Hydrogen in a spherical cavity: local-energy bounds

In atomic units, H = −½∇² − 1/r acts in the 3D continuum region r < 2, with ψ = 0 at r = 2. Bound E, the second level with ℓ = 0, from both sides. Levels are counted within that sector.

Bounds, including intermediate ones, are rounded outwards (lower ones down, upper ones up). Gaps and shortfalls come from the printed numbers.

Removing the wall at r = 2 lowers every level, to the Coulomb level n = 2, so E ≥ −1²/(2·2²) = −0.1250. A share 0.32 of the kinetic energy holds −1/r above its level n = 1, −0.5/0.32. The other 0.68 sees the empty cavity, whose second level exceeds 4.934, so E ≥ 0.68·4.934 − 0.5/0.32 ≥ 1.792. The tangent 1/r ≤ (1/8)/r² + 2 turns the empty cavity's Bessel order 1/2 into 0. That function's second positive zero exceeds 5.52, so E ≥ 5.52²/8 − 2 ≥ 1.808.

Put r = 2x and write the radial function as f(x). On 0 < x < 1,
  Hf = [−x f″ − 2f′ − 4f]/(8x).
The boundary condition is f(1) = 0. Any such f with one simple node and a bounded local energy e = Hf/f is the second eigenfunction of H − e, with eigenvalue 0, so E lies between the extremes of e. The node is put at x = 4/9. For e to stay finite, f needs f′(0) = −2f(0) (the cusp), f″(1) = −2f′(1) and f″(4/9) = −(9/2)f′(4/9).

Degree 5 allows:
  f = (1 − x)(4 − 9x)(48 + 60x − 119x² + 36x³) = 192 − 384x − 824x² + 2231x³ − 1539x⁴ + 324x⁵,
  f′ = −384 − 1648x + 6693x² − 6156x³ + 1620x⁴,
  f″ = −1648 + 13386x − 18468x² + 6480x³,
  8x·Hf = 6480x − 23476x² + 21856x³ − 3564x⁴ − 1296x⁵,
  e = (405 − 151x − 36x²)/(96 + 120x − 238x² + 72x³).
Expand both polynomials in x^j(1 − x)^(3 − j):
j | numerator | denominator | ratio
0 | 405 | 96 | 4.22
1 | 1064 | 408 | 2.61
2 | 877 | 290 | 3.02
3 | 218 | 50 | 4.36
The denominators are positive, so f has no other zero and e is a weighted mean of the ratios. Rows 1 and 3, rounded outwards, prove 2.60 ≤ E ≤ 4.36. Subdivision sharpens that to 3.03 ≤ E ≤ 4.36, with e least near x = 0.49.

Degree 7 does better:
  f = (1 − x)(4 − 9x)(496 + 620x − 723x² − 941x³ + 1041x⁴ − 243x⁵) = 1984 − 3968x − 6488x² + 11215x³ + 9890x⁴ − 22974x⁵ + 12528x⁶ − 2187x⁷,
  f′ = −3968 − 12976x + 33645x² + 39560x³ − 114870x⁴ + 75168x⁵ − 15309x⁶,
  f″ = −12976 + 67290x + 118680x² − 459480x³ + 375840x⁴ − 91854x⁵,
  8x·Hf = 54800x − 108628x² − 242660x³ + 649660x⁴ − 434280x⁵ + 72360x⁶ + 8748x⁷,
  e = (3425 + 4342x − 8761x² + 2361x³ + 243x⁴)/(992 + 1240x − 1446x² − 1882x³ + 2082x⁴ − 486x⁵).
Expand both polynomials in x^j(1 − x)^(5 − j):
j | numerator | denominator | ratio
0 | 3425 | 992 | 3.453
1 | 21467 | 6200 | 3.462
2 | 42857 | 13434 | 3.190
3 | 36380 | 11140 | 3.266
4 | 13175 | 3900 | 3.378
5 | 1610 | 500 | 3.220
Rows 2 and 1, rounded outwards, prove 3.190 ≤ E ≤ 3.463.

The next level in the sector is Δ ≈ 5.99 higher. Polynomials that share a numerical solution's node, near x = 0.4469, are fitted to flatten e about its energy. Checked exactly, they give:
degree | lower | upper | gap/Δ | seconds
7 | 3.294 | 3.356 | 0.010 | 0.01
9 | 3.3266 | 3.3283 | 2.8e-4 | 0.01
11 | 3.327499 | 3.327520 | 3.5e-6 | 0.03
13 | 3.32750905 | 3.32750927 | 3.7e-8 | 0.03

At E ≈ 3.328 the eigenfunction's series begins 1 − 2x − 3.10x² + 5.47x³ + 3.04x⁴ − 5.26x⁵, and f/1984 begins 1 − 2x − 3.27x² + 5.65x³ + 4.98x⁴ − 11.6x⁵. The printed f of degree 7 has ⟨r⟩ ≈ 1.025, against 1.022 for the eigenfunction (both uncertified). Its bounds are 0.046 Δ apart, while its mean energy is only 2.5e-5 Δ below E (from unrounded values). With the node held at 4/9, the fit of degree 13 gives only 3.27 ≤ E ≤ 3.40, a gap of 0.022 Δ. The comparison bounds fall short of the best upper bound by 0.58 Δ (free atom), 0.26 Δ (shared kinetic energy) and 0.25 Δ (inverse-square tangent).

Local-energy bounds on the lowest level at four values of ℓ:
ℓ | lower | upper
0 | −0.1251 | −0.1249
1 | 1.5760 | 1.5761
2 | 3.3275 | 3.3276
3 | 5.3420 | 5.3421
So E lies above the lowest levels of ℓ = 0 and 1, and below every level of ℓ = 3.